An angle-dependent inverse-square term in two dimensions

(a) In polar coordinates in two dimensions, let K = −∇² − 2/r + V(θ)/r² with V = 2 − (1/2) cos 2θ + (1/5) cos 4θ (ħ²/2m = 1). Decide whether K is bounded below, and if so enclose its lowest energy E₀.
(b) As in (a), with V = 2 − cos 2θ + (1/5) cos 4θ.
(c) As in (a), with V = 2 − 2 cos 2θ + (1/5) cos 4θ.

Bounds are rounded outwards (lower ones down, upper ones up). Gaps and percentages come from the rounded numbers as printed.

(a) Let Λ be the lowest level of the angular operator H = −d²/dθ² + V. The radial problem has Λ/r², so by Hardy's inequality K is bounded below if Λ > 0, and not if Λ < 0. The ground state of H has no node, so work among states even in θ. With c = cos θ ∈ [−1, 1], V = 8c⁴/5 − 13c²/5 + 27/10.

For real W(θ), integrating ‖ψ′ + Wψ‖² by parts gives H = A†A + U, with A = d/dθ + W and U = V + W′ − W². As A†A ≥ 0, Λ ≥ inf U, and a number lies under U if the difference can be written with no negative term. With W = (bc³ + ac) sin θ, U = b²c⁸ + (2ab − b²)c⁶ + (a² − 2ab + 4b + 8/5)c⁴ + (−a² + 2a − 3b − 13/5)c² + 27/10 − a, and inf U is largest near a = 0.696 and b = −0.440. For W = (7c/10 − 11c³/25) sin θ,
  W′ = −44c⁴/25 + 68c²/25 − 7/10 and W² = −121c⁸/625 + 506c⁶/625 − 553c⁴/500 + 49c²/100
  U = 121c⁸/625 − 506c⁶/625 + 473c⁴/500 − 37c²/100 + 2
  U − 244/125 = (c² − 3/10)²[(1 − c²)(1562/3125 − 121c²/625) + 198/15625] + (732/390625 − 13c²/156250) ≥ 0
so Λ ≥ 244/125 = 1.952.

Take ψ = 1 + c²/4, so that ψ′ = −(c/2) sin θ. Averaging over the normalized measure, ⟨cⁿ⁺²⟩/⟨cⁿ⟩ = (n + 1)/(n + 2) and odd moments vanish, so ⟨c²⟩ = 1/2, ⟨c⁴⟩ = 3/8, ⟨c⁶⟩ = 5/16 and ⟨c⁸⟩ = 35/128. Then
  norm = ⟨c⁴/16 + c²/2 + 1⟩ = 3/128 + 1/4 + 1 = 163/128
  kinetic = ⟨−c⁴/4 + c²/4⟩ = −3/32 + 1/8 = 1/32
  potential = ⟨c⁸/10 + 51c⁶/80 + 15c⁴/32 − 5c²/4 + 27/10⟩ = 7/256 + 51/256 + 45/256 − 5/8 + 27/10 = 3171/1280
and Λ ≤ (1/32 + 3171/1280)/(163/128) = 3211/1630 < 1.96994.

So K is bounded below. Its Friedrichs extension has E₀ = −4/(1 + 2√Λ)², which increases with Λ: E₀ ≥ −4/(1 + 2√(244/125))² > −0.27785 and E₀ ≤ −4/(1 + 2√(3211/1630))² < −0.27597.

So −0.27785 ≤ E₀ ≤ −0.27597, a gap of 0.68% of the binding energy. Numerically (uncertified) E₀ ≈ −0.276091. On the same scale the lower bound misses it by 0.64%, and the upper by 0.044%.

(b) With c = cos θ ∈ [−1, 1], V = 8c⁴/5 − 18c²/5 + 16/5.

With W = (bc³ + ac) sin θ, U = b²c⁸ + (2ab − b²)c⁶ + (a² − 2ab + 4b + 8/5)c⁴ + (−a² + 2a − 3b − 18/5)c² + 16/5 − a, and inf U is largest near a = 1.20 and b = −0.549. For W = (47c/40 − 21c³/40) sin θ,
  W′ = −21c⁴/10 + 157c²/40 − 47/40 and W² = −441c⁸/1600 + 483c⁶/320 − 4183c⁴/1600 + 2209c²/1600
  U = 441c⁸/1600 − 483c⁶/320 + 3383c⁴/1600 − 1689c²/1600 + 81/40
  U − 37/20 = (1 − c²)[(c² − 1/3)²(3/8 − 441c²/1600) + (27/40)(c² − 4/9)²] ≥ 0
so Λ ≥ 37/20 = 1.85.

Take ψ = 1 + 2c²/3, so that ψ′ = −(4c/3) sin θ. Averaging over the normalized measure, ⟨cⁿ⁺²⟩/⟨cⁿ⟩ = (n + 1)/(n + 2) and odd moments vanish, so ⟨c²⟩ = 1/2, ⟨c⁴⟩ = 3/8, ⟨c⁶⟩ = 5/16 and ⟨c⁸⟩ = 35/128. Then
  norm = ⟨4c⁴/9 + 4c²/3 + 1⟩ = 1/6 + 2/3 + 1 = 11/6
  kinetic = ⟨−16c⁴/9 + 16c²/9⟩ = −2/3 + 8/9 = 2/9
  potential = ⟨32c⁸/45 + 8c⁶/15 − 16c⁴/9 + 2c²/3 + 16/5⟩ = 7/36 + 1/6 − 2/3 + 1/3 + 16/5 = 581/180
and Λ ≤ (2/9 + 581/180)/(11/6) = 207/110 < 1.881819.

So K is bounded below. Its Friedrichs extension has E₀ = −4/(1 + 2√Λ)², which increases with Λ: E₀ ≥ −4/(1 + 2√(37/20))² = −4/(1 + √185/5)² > −0.289006 and E₀ ≤ −4/(1 + 2√(207/110))² < −0.285419.

So −0.289006 ≤ E₀ ≤ −0.285419, a gap of 1.3% of the binding energy. Numerically (uncertified) E₀ ≈ −0.2854813. On the same scale the lower bound misses it by 1.2%, and the upper by 0.022%.

(c) With c = cos θ ∈ [−1, 1], V = 8c⁴/5 − 28c²/5 + 21/5.

With W = (bc³ + ac) sin θ, U = b²c⁸ + (2ab − b²)c⁶ + (a² − 2ab + 4b + 8/5)c⁴ + (−a² + 2a − 3b − 28/5)c² + 21/5 − a, and inf U is largest near a = 2.10 and b = −0.817. For W = (31c/15 − 23c³/30) sin θ,
  W′ = −46c⁴/15 + 193c²/30 − 31/15 and W² = −529c⁸/900 + 1127c⁶/300 − 186c⁴/25 + 961c²/225
  U = 529c⁸/900 − 1127c⁶/300 + 448c⁴/75 − 1547c²/450 + 32/15
  U − 22/15 = (c² − 1/2)²[(1 − c²)(2323/900 − 529c²/900) + 11/144] + 43c²/3600 + 11/4800 ≥ 0
so Λ ≥ 22/15 > 1.46666.

Take ψ = 1 + 3c²/2, so that ψ′ = −3c sin θ. Averaging over the normalized measure, ⟨cⁿ⁺²⟩/⟨cⁿ⟩ = (n + 1)/(n + 2) and odd moments vanish, so ⟨c²⟩ = 1/2, ⟨c⁴⟩ = 3/8, ⟨c⁶⟩ = 5/16 and ⟨c⁸⟩ = 35/128. Then
  norm = ⟨9c⁴/4 + 3c² + 1⟩ = 27/32 + 3/2 + 1 = 107/32
  kinetic = ⟨−9c⁴ + 9c²⟩ = −27/8 + 9/2 = 9/8
  potential = ⟨18c⁸/5 − 39c⁶/5 − 23c⁴/4 + 7c² + 21/5⟩ = 63/64 − 39/16 − 69/32 + 7/2 + 21/5 = 1309/320
and Λ ≤ (9/8 + 1309/320)/(107/32) = 1669/1070 < 1.55982.

So K is bounded below. Its Friedrichs extension has E₀ = −4/(1 + 2√Λ)², which increases with Λ: E₀ ≥ −4/(1 + 2√(22/15))² > −0.34157 and E₀ ≤ −4/(1 + 2√(1669/1070))² < −0.32693.

So −0.34157 ≤ E₀ ≤ −0.32693, a gap of 4.5% of the binding energy. Numerically (uncertified) E₀ ≈ −0.327221. On the same scale the lower bound misses it by 4.4%, and the upper by 0.089%.